⁷⁶Sr in the p3/2–f5/2–p1/2 shell model with a surface delta force, spin 0

⁷⁶Sr is modelled as ten protons and ten neutrons outside an inert ⁵⁶Ni core, in the finite basis of the orbits 1p3/2, 0f5/2 and 1p1/2 at ε = 0, 0.8 and 1.1 MeV. They interact only through the surface delta force −4πA δ(Ω₁₂), with all radial integrals set to 1 and A = 0.4 MeV. Bound E, the lowest of the 46 levels with spin I = 0.

After allowing for any numerical error, bounds are rounded outwards (lower ones down, upper ones up). Gaps come from the printed numbers.

Diagonal elements of the interaction V, in MeV:
p3/2–p3/2, J = 0…3: −0.80, −0.48, −0.16, −0.48
p3/2–f5/2, J = 1…4: −1.44, −0.57, −0.30, −0.57 (T = 0) and 0, −0.14, 0, −0.46 (T = 1)
p3/2–p1/2, J = 1, 2: −0.80, −0.48 (T = 0) and 0, −0.32 (T = 1)
f5/2–f5/2, J = 0…5: −1.20, −0.65, −0.27, −0.37, −0.11, −0.57
f5/2–p1/2, J = 2, 3: −0.32, −0.80 (T = 0) and −0.48, 0 (T = 1)
p1/2–p1/2, J = 0, 1: −0.40, −0.40
Between J = 0 pairs in p3/2, f5/2, p1/2, V ≈ [−0.80, −0.98, −0.57; −0.98, −1.20, −0.69; −0.57, −0.69, −0.40].

Average over all determinants of protons (p3/2)⁴ (f5/2)⁶, neutrons (p3/2)⁴ (f5/2)⁶. Pair counts times means of the unrounded V, isospin 0 then 1, are 10·(−0.480) + 18·(−0.267) for p3/2–p3/2, 24·(−0.600) + 72·(−0.200) for p3/2–f5/2 and 21·(−0.514) + 45·(−0.240) for f5/2–f5/2. With Σε = 9.6, this centroid, taken without regard to spin, is −50.40.

H is the sum over 190 pairs of V + (ε₁ + ε₂)/19, whose lowest eigenvalues, with their (J, T), are at least −2.340 (0, 1), −2.340 (1, 0), −1.328 (1, 0), −1.311 (2, 0), −1.303 (2, 1), −1.286 (3, 0), −0.564 (3, 0), −0.530 (4, 0) and −0.522 (4, 1). So E ≥ 190·(−2.340) ≥ −444.60. By Yang's bound one pair state holds at most 20·6/(2·24) = 5/2 pairs, so filling the multiplets gives E ≥ (15/2)·(−2.340) + (15/2)·(−2.340) + (15/2)·(−1.328) + (25/2)·(−1.311) + (75/2)·(−1.303) + (35/2)·(−1.286) + (35/2)·(−0.564) + (45/2)·(−0.530) + 60·(−0.522) ≥ −185.93.

Minimizing ⟨H⟩ over two-body density matrices that obey necessary conditions gives a lower bound. Coupled to good angular momentum, the matrix has 63 entries, with ⟨I²⟩ = 0. D, Q and G require ⟨O†O⟩ ≥ 0 for O = aa, a†a† and a†a, and T1 and T2 require ⟨O†O + OO†⟩ ≥ 0 for a†a†a† and a†a†a, in blocks labelled by the rank and isospin of O. Where a row's optimum clearly violates a block not yet imposed, one is named.
conditions | blocks, largest size | E ≥ | gap | violated eigenvalue | time
D | 10, 5 | −313.367 | 4648% | G(0, 1): −19 | 20 ms
DQ | 20, 5 | −58.300 | 43% | G(0, 1): −0.55 | 30 ms
DG | 22, 8 | −58.758 | 51% | Q(2, 1): −0.17 | 70 ms
DQG | 32, 8 | −56.267 | 5.9% | T2(3/2, 1/2): −0.063 | 90 ms
+T1 | 45, 22 | −56.267 | 5.9% | T2(3/2, 1/2): −0.063 | 0.2 s
+T2 | 60, 66 | −56.028 | 1.6% | – | 1 s
From above, diagonalization (640 states, 0.1 s) gives −55.938. So −56.028 ≤ E ≤ −55.938 MeV, with the lower bound from the +T2 row, whose own certificate isn't printed. Gaps to that upper bound are shares of 5.538 MeV, the trial state's gain below the centroid.

In the trial state, the DQG certificate's squares make up its gap of 0.329 MeV (G 81%, Q 19%). Of its 12 G blocks, these matter most. Listed, from unrounded values, are the lowest eigenvalue at the DQ optimum, the MeV lost if the block is dropped, its squares' value in the trial state, and the main transitions in its leading square (where that is well determined).
block | eigenvalue | loss | value | transitions
(1, 0) | −0.12 | 0.23 | 0.003 | –
(2, 0) | −0.31 | 0.099 | 0.20 | 37% p1/2→f5/2, 28% p1/2→p3/2, 24% f5/2→p1/2
(3, 0) | −0.17 | 0.0065 | 0.07 | 37% f5/2→f5/2, 30% f5/2→p3/2, 17% p3/2→f5/2

The orbits' occupations (uncertified), and the number of pairs in the fullest J = 0 isotriplet:
optimum | p3/2 | f5/2 | p1/2 | pairs
DQ | 7.15 | 9.95 | 2.89 | 2.36
DQG | 7.22 | 10.04 | 2.74 | 3.88
+T1 | 7.22 | 10.04 | 2.74 | 3.88
+T2 | 7.23 | 10.07 | 2.70 | 3.12
diagonalization | 7.25 | 10.12 | 2.63 | 3.05

The lowest level of each of these spins, with the same H, has these two lower bounds and upper bound:
I | DQG | +T2 | E ≤
0 | −56.27 | −56.03 | −55.93
2 | −55.83 | −55.61 | −55.23
4 | −54.69 | −54.39 | −53.80
6 | −52.76 | −52.31 | −51.59
8 | −49.78 | −49.23 | −49.22
Above the I = 0 level, I = 2 lies at 0.32 to 0.80, I = 4 lies at 1.54 to 2.23 and I = 6 lies at 3.62 to 4.44 MeV, and I = 8 lies above it too.